A particle in a polyomino of 16 squares with three partitions

· A B C D E
· F G H I ·
· J K L · ·
M N O P · ·

A to P are unit squares. Walls of zero thickness stand between C and H, between J and K and between O and P. Bound the lowest eigenvalue λ of the continuum −∇² in the lettered region, with ψ = 0 on its walls. Where is the coarse lower bound's slack?

Bounds are rounded outwards (lower ones down, upper ones up). Gaps come from the printed bounds.

Enlarging the region lowers λ, so the enclosing 6×4 box gives λ ≥ π²(1/36 + 1/16) ≥ 0.8910. Rounding it into a disc of the same area 16 also lowers it (Faber–Krahn), so λ ≥ 2.4048²π/16 ≥ 1.135. Along a wall-to-wall chord of length ℓ, the kinetic energy is at least π²/ℓ² per unit probability. Summed over the axis-parallel chords through a point, 1/ℓ² is 1/25 + 1/16 = 41/400 in A and B; 1/16 + 1/16 = 1/8 in F and G; 1/16 + 1/9 = 25/144 in H, N and O; 1/25 + 1/4 = 29/100 in D; 1/16 + 1/4 = 5/16 in I and K; 1/9 + 1/4 = 13/36 in L; and no less in C, E, J, M and P. So λ ≥ 41π²/400 ≥ 1.011.

The inscribed 2×2 rectangle ABFG gives λ ≤ π²/2 ≤ 4.935. A better trial state mixes the normalized ground states of four rectangles, each extended by zero: u₁ on ABFG (2×2, level 4.935), u₂ on GHKL (2×2, level 4.935), u₃ on BGKO (1×4, level 10.49) and u₄ on FGHI (4×1, level 10.49). Where they overlap, (∫uᵢuⱼ, ∫∇uᵢ·∇uⱼ) is (0.101, −0.500) for u₁u₂; (0.360, 1.12) for u₁u₃ and u₁u₄; (0.509, 1.58) for u₂u₃ and u₂u₄; (0.335, 0.415) for u₃u₄. These are rounded to the safe side, and ψ = 10u₁ + 10u₂ + u₃ + u₄ has ∫ψ² ≥ 257.63 and ∫|∇ψ|² ≤ 1016.81, so λ ≤ 3.947.

Hersch's method gives each shared edge its own number p, and adds p∫ψ² over that edge to the energy on one side and −p∫ψ² on the other, which changes nothing in total. Each square then separates into intervals with these Robin coefficients at their ends (∞ at walls), and λ is at least the lowest square's level. The table gives each interval's two coefficients and its ground state, with rounded constants and coordinates measured within the square, and adds up the exact levels, each rounded down.

square | x ends: ground state | y ends: ground state | level ≥
A | (∞, −0.4): sin(1.26x) | (−0.6, ∞): sin(1.05(1−y)) | 1.598 + 1.108 = 2.706
B | (0.4, 2.5): sin(1.36(1−x) + 0.50) | (−0.7, ∞): sin(0.921(1−y)) | 1.847 + 0.847 = 2.694
C | (−2.5, −1.5): cosh(2.60(1−x) − 0.66) | (∞, ∞): sin(πy) | −6.781 + 9.869 = 3.088
D | (1.5, 2.7): sin(1.72(1−x) + 0.57) | (−1, ∞): (1−y) | 2.960
E | (−2.7, ∞): sinh(2.67(1−x)) | (∞, ∞): sin(πy) | −7.153 + 9.869 = 2.716
F | (∞, −0.8): sin(0.759x) | (2.5, 0.6): sin(1.44y + 0.52) | 0.576 + 2.079 = 2.655
G | (0.8, 0.8): cos(1.19x − 0.59) | (0.7, 0.7): cos(1.12y − 0.56) | 1.407 + 1.250 = 2.657
H | (−0.8, 1.4): sinh(0.660(1−x) + 0.51) | (0.4, ∞): sin(1.79(1−y)) | −0.436 + 3.206 = 2.770
I | (−1.4, ∞): sinh(1.14(1−x)) | (∞, 1): sin(2.03y) | −1.301 + 4.115 = 2.814
J | (∞, ∞): sin(πx) | (−1.6, −2.5): cosh(2.61y − 0.71) | 9.869 − 6.834 = 3.035
K | (∞, 0.2): sin(1.69x) | (1.6, −0.7): sinh(0.412y + 0.26) | 2.851 − 0.170 = 2.681
L | (−0.2, ∞): sin(1.43(1−x)) | (2.7, −0.4): sin(0.822y + 0.30) | 2.050 + 0.676 = 2.726
M | (∞, −2.7): sinh(2.67x) | (∞, ∞): sin(πy) | −7.153 + 9.869 = 2.716
N | (2.7, −1.5): sinh(1.45x + 0.60) | (∞, 1.6): sin(2.20y) | −2.107 + 4.838 = 2.731
O | (1.5, ∞): sin(2.17(1−x)) | (∞, −1.6): sinh(1.43y) | 4.728 − 2.031 = 2.697
P | (∞, ∞): sin(πx) | (∞, −2.7): sinh(2.67y) | 9.869 − 7.153 = 2.716

Hence λ ≥ 2.655, set by F. Subdividing tightens this. Each row below uses the optimal p on its grid for the lower bound, and Rayleigh–Ritz with piecewise biquadratic functions for the upper one. Graded parts grow as 1:3:5:… from both ends.

parts per side | numbers p | functions | lower | upper | gap/upper | time
1 | 19 | 37 | 2.699 | 3.425 | 21% | 5 ms
2 equal | 102 | 203 | 2.890 | 3.327 | 13% | 20 ms
4 equal | 460 | 919 | 3.036 | 3.275 | 7.3% | 50 ms
8 equal | 1944 | 3887 | 3.124 | 3.250 | 3.9% | 0.2 s
8 graded | 1944 | 3887 | 3.175 | 3.231 | 1.7% | 0.2 s
16 graded | 7984 | 15967 | 3.208 | 3.226 | 0.56% | 0.8 s

The certificate's 2.655 closes 73% of the gap between Faber–Krahn's 1.135 and the upper bound 3.226.

With undivided squares, the best p makes all 16 levels equal, and their Lagrange multipliers act as probabilities. On the best trial state the 16 inequalities have a total slack of 3.226 − 2.699 ≈ 0.53. The shares, uncertified, are:

square | multiplier | trial probability | slack
G | 34.6% | 36.4% | 45.7%
K | 13.3% | 12.6% | 11.3%
H | 12.0% | 11.7% | 11.2%
F | 10.1% | 10.9% | 7.1%
B | 9.9% | 10.9% | 7.0%
L | 11.0% | 9.7% | 4.0%
A | 4.8% | 5.9% | 0.1%
O | 0.9% | 0.4% | 3.4%
J, C (each) | 0.7% | 0.4% | 3.0%
I | 0.9% | 0.4% | 2.6%
P | 0.4% | 0.2% | 1.2%
the other four together | 0.7% | 0.1% | 0.4%